He⁺ beside a point charge of −1 at a separation of 8, lowest π state: bounding the mean inverse distance from B from both sides by a moment bootstrap

An electron moves around two fixed point charges on the z axis: A, of charge 2, at z = −4, and B, of charge −1, at z = 4. Its distances are a from A and b from B. E is the lowest level with angular momentum 1 about the z axis. In atomic units, without the constant Coulomb energy between A and B,
  H = −∇²/2 + V, with V = 1/b − 2/a.
Take it as known from a trial state that E ≤ −0.378937. The trial state's other means are not bounds, however. The task is to bound the mean inverse distance from B in the exact state, without a basis set.

Use the prolate spheroidal coordinates λ = (a + b)/8 and μ = (a − b)/8, and let p = λ² − μ², so that λ ≥ 1, −1 ≤ μ ≤ 1 and V = 3μ/(4p) − λ/(4p). The lowest state is unique and has no nodes beyond those that its symmetry forces, so it is χ times a function of λ and μ, where χ = x + iy. As ∇²χ = 0, ∇²(χf) = χΔf, where Δf = ∇²f + 2∇χ·∇f/χ. Then
  |∇λ|² = (λ² − 1)/(16p), |∇μ|² = (1 − μ²)/(16p), ∇λ·∇μ = 0, Δλ = λ/(4p), Δμ = −μ/(4p).
The quantity to bound is the mean of O = λ/(4p) + μ/(4p). In the trial state, which comes from a large variational calculation, this mean is about 0.1201 (computed).

Let ψ be the lowest state, ⟨X⟩ the mean of X with weight |ψ|², and g = ∇ ln(ψ/χ). For any function f, ⟨f(H − E)⟩ = 0, which after integrating by parts reads
  ⟨f|g|²/2 + f(V − E) − Δf/4⟩ = 0.
For any vector field Y, integrating by parts gives
  ⟨Y·g + div Y/2⟩ = 0,
where div includes the weight |χ|², so that div(h∇v) = ∇h·∇v + hΔv. Here Y and ∇f must stay bounded near the charges, have no jumps, and grow at most like a power, so that no boundary term is left. The bootstrap keeps a few of these identities, forgets that they come from a wave function, and allows any probability distribution of the configuration and of g that satisfies them. The bound is the most extreme mean of any allowed distribution. An identity that this distribution already satisfies can't improve it alone. One that it violates may not either, if other distributions tie with it. To prove a bound, add the identities with multipliers, so that f and Y become sums. Completing the square in g gives
  ⟨f(V − E) − Δf/4 + div Y/2 − |Y|²/(2f)⟩ ≤ 0, provided that f ≥ 0.
As f ≥ 0, this stays true with E raised to −0.378937. Call the function in these brackets U. Then if O + U ≥ C everywhere, ⟨O⟩ ≥ C, and if O − U ≤ C everywhere, ⟨O⟩ ≤ C. “Proved” means that this was verified rigorously for all configurations by Bernstein subdivision. Proved bounds are rounded outwards. Limits are for ε → 0⁺, and a vanishing probability can still add to a mean that is large there. The distributions are rounded, so they meet even the kept identities only to within about 3% of their terms.

Each round scans a list of 26 simple identities for single additions, taking each f with its matching Y. It also looks for groups, by adding all the identities up to some degree and, if they gain, dropping the least useful in turn. It sets aside additions that gain too little, are numerically doubtful, or would bring more than 6 new identities or 14 in all. Of the rest it keeps the one with the largest estimate of ln(old gap/new gap)/(n + 1), even if another has a better bound. Here n is the number of identities added, and the gap is to the trial state's mean of O. Any other additions shown are picked afterwards, and only if their bounds are worse and don't nearly tie. The tests on the distributions also come afterwards, and play no part in the choice.

First the lower bound. Start with (1) and (2):
  (1) f = 1: ⟨|g|²⟩/2 + 3⟨μ/p⟩/4 − ⟨λ/p⟩/4 − E = 0.
  (2) Y = ∇λ: ⟨∇λ·g⟩ + ⟨λ/p⟩/8 = 0.
These alone give nothing beyond the range of O itself (computed).

Round 1. Some of the candidate identities:
  (3) Y = λ∇μ: ⟨λ∇μ·g⟩ − ⟨λμ/p⟩/8 = 0.
  (4) f = λ: ⟨λ|g|²⟩/2 − ⟨λ/p⟩/16 − ⟨λ²/p⟩/4 + 3⟨λμ/p⟩/4 − E⟨λ⟩ = 0.
  (5) Y = ∇μ: ⟨∇μ·g⟩ − ⟨μ/p⟩/8 = 0.
  (6) Y = λ∇λ: ⟨λ∇λ·g⟩ + 5⟨λ²/p⟩/32 − ⟨1/p⟩/32 = 0.
Adding identities to those kept so far would give (computed):
  (3) and (4): ⟨O⟩ ≥ 0.111
  (5): ⟨O⟩ ≥ 0.035
  (4) and (6): ⟨O⟩ ≥ 0.084
Keep (3) and (4). Leaving one of them out would give, for example (computed):
  (3) alone: no gain (meaning under about 1% of what is left to gain)
  (4) alone: ⟨O⟩ ≥ 0.082
With f = 0.029 + 0.08λ and Y = 0.42∇λ + 0.5λ∇μ, ⟨O⟩ ≥ 0.1104 is proved.
The allowed distribution with the smallest ⟨O⟩ is about this one (computed), which no wave function has:
  probability 0.994 at λ = 1.47, μ = −0.79 (2.7 from A), with g = −2.86∇λ − 5.01∇μ
  probability 0.006 at λ = 1, μ = −0.98 (between A and B, 0.080 from A), with g = −3.85∇λ − 4.59∇μ

Round 2. Some of the candidate identities, tested on this distribution with E = −0.378937:
  (6) as above.
    Here the left side is −0.197 + 0.242 − 0.025 ≈ 0.020.
  (5) as above.
    Here the left side is −0.0779 + 0.0824 ≈ 0.0045.
  (7) Y = μ²∇μ: ⟨μ²∇μ·g⟩ + ⟨μ/p⟩/16 − 3⟨μ³/p⟩/16 = 0.
    Here the left side is −0.0492 − 0.0412 + 0.0865 ≈ −0.0039.
  (8) Y = μ∇μ: ⟨μ∇μ·g⟩ + ⟨1/p⟩/32 − 5⟨μ²/p⟩/32 = 0.
    Here the left side is 0.0618 + 0.0249 − 0.0858 ≈ 0.0009.
Adding identities to those kept so far would give (computed):
  (6): ⟨O⟩ ≥ 0.1147
  (5): ⟨O⟩ ≥ 0.1135
  (7): ⟨O⟩ ≥ 0.1109
  (8): no gain
  (6) and (8): ⟨O⟩ ≥ 0.1182
Keep (6) and (8). With f = 0.404λ − 0.1031 and Y = 1.3λ∇λ + (1.66λ + 0.35μ)∇μ, ⟨O⟩ ≥ 0.11811 is proved.
The allowed distribution with the smallest ⟨O⟩ is left out, because once rounded it would make an addition that gains look useless.

Round 3. Some of the candidate identities:
  (9) f = μ: ⟨μ|g|²⟩/2 + ⟨μ/p⟩/16 − ⟨λμ/p⟩/4 + 3⟨μ²/p⟩/4 − E⟨μ⟩ = 0.
  (10) Y = μ∇λ: ⟨μ∇λ·g⟩ + ⟨λμ/p⟩/8 = 0.
  (11) Y = λμ∇λ: ⟨λμ∇λ·g⟩ + 5⟨λ²μ/p⟩/32 − ⟨μ/p⟩/32 = 0.
Adding identities to those kept so far would give (computed):
  (9) and (10): ⟨O⟩ ≥ 0.11902
  (5): ⟨O⟩ ≥ 0.11826
  (11): no gain
Keep (9) and (10). Leaving one of them out would give, for example (computed):
  (9) alone: ⟨O⟩ ≥ 0.11832
  (10) alone: no gain
With f = −0.1305 + 0.412λ − 0.27μ and Y = (0.043 + 1.3λ − 0.9μ)∇λ + (1.56λ − 0.68μ)∇μ, ⟨O⟩ ≥ 0.11898 is proved.
The allowed distribution with the smallest ⟨O⟩ is about this one (computed), which no wave function has:
  probability 0.798 at λ = 1.438, μ = −0.76 (2.7 from A), with g = −3.89∇λ − 4.14∇μ
  probability 0.13 at λ = 1, μ = −0.59 (between A and B, 1.6 from A), with g = −4.25∇λ − 4.45∇μ
  probability 0.072 at λ = 1.38, μ = −1 (on the axis, 1.5 from A), with g = −3.87∇λ − 4∇μ
  probability 0.33ε at λ = 1, μ = ε − 1 (at A), with g = −4.07∇λ − 4.06∇μ

Round 4. Some of the candidate identities, tested on this distribution with E = −0.378937:
  (12) Y = λμ²∇λ: ⟨λμ²∇λ·g⟩ + 5⟨λ²μ²/p⟩/32 − ⟨μ²/p⟩/32 = 0.
    Here the left side is −0.140 + 0.160 − 0.019 ≈ 0.001.
  (13) f = λ²: ⟨λ²|g|²⟩/2 + ⟨1/p⟩/32 − 5⟨λ²/p⟩/32 − ⟨λ³/p⟩/4 + 3⟨λ²μ/p⟩/4 − E⟨λ²⟩ = 0.
    Here the left side is 0.954 + 0.031 − 0.254 − 0.541 − 0.957 + 0.727 ≈ −0.040.
  (14) Y = λ²∇λ: ⟨λ²∇λ·g⟩ + 3⟨λ³/p⟩/16 − ⟨λ/p⟩/16 = 0.
    Here the left side is −0.321 + 0.406 − 0.078 ≈ 0.007.
  (15) f = μ²: ⟨μ²|g|²⟩/2 − ⟨1/p⟩/32 + 5⟨μ²/p⟩/32 − ⟨λμ²/p⟩/4 + 3⟨μ³/p⟩/4 − E⟨μ²⟩ = 0.
    Here the left side is 0.288 − 0.031 + 0.097 − 0.197 − 0.390 + 0.219 ≈ −0.014.
  (16) Y = μ²∇λ: ⟨μ²∇λ·g⟩ + ⟨λμ²/p⟩/8 = 0.
    Here the left side is −0.0977 + 0.0986 ≈ 0.0009.
  (17) Y = λ²∇μ: ⟨λ²∇μ·g⟩ − ⟨λ²μ/p⟩/8 = 0.
    Here the left side is −0.157 + 0.159 ≈ 0.002.
  (5) as above.
    Here the left side is −0.0947 + 0.0962 ≈ 0.0015.
Adding identities to those kept so far would give (computed):
  (12): ⟨O⟩ ≥ 0.11905
  (13) and (14): no gain
  (15) and (16): ⟨O⟩ ≥ 0.11941
  (17): no gain
  (5): no gain
Keep (15) and (16). Leaving one of them out would give, for example (computed):
  (15) alone: ⟨O⟩ ≥ 0.11937
  (16) alone: ⟨O⟩ ≥ 0.11911
With f = −0.12484 + 0.465λ − 0.3μ − 0.03μ² and Y = (0.09502 + 1.5λ − 0.9μ + 0.03μ²)∇λ + (1.88λ − 0.59μ)∇μ, ⟨O⟩ ≥ 0.11938 is proved.

Now the upper bound. Start with (1) and (2).
With f = 0.337 and Y = 2.7∇λ, ⟨O⟩ ≤ 0.55 is proved.
The allowed distribution with the largest ⟨O⟩ is about this one (computed), which no wave function has:
  probability 1 at λ = 2, μ = 1 (on the axis, 4.0 from B), with g = −8.01∇λ
  probability 5.5ε at λ = 1, μ = ε − 1 (at A), with g = −8.01∇λ
  probability 1.2ε at λ = 1 + ε, μ = 1 (at B), with g = −8.01∇λ

Round 1. Some of the candidate identities, tested on this distribution with E = −0.378937:
  (3) as above.
    Here the left side is 0 + 0.185 ≈ 0.185.
  (5) as above.
    Here the left side is 0 + 0.227 ≈ 0.227.
Adding identities to those kept so far would give (computed):
  (3): ⟨O⟩ ≤ 0.4333
  (5): ⟨O⟩ ≤ 0.1211
Keep (5). With f = 1 and Y = 4∇λ + 4∇μ, ⟨O⟩ ≤ 0.12107 is proved.
One more round was tried, but did not end in a better proved bound.

Together, 0.11938 ≤ ⟨O⟩ ≤ 0.12107.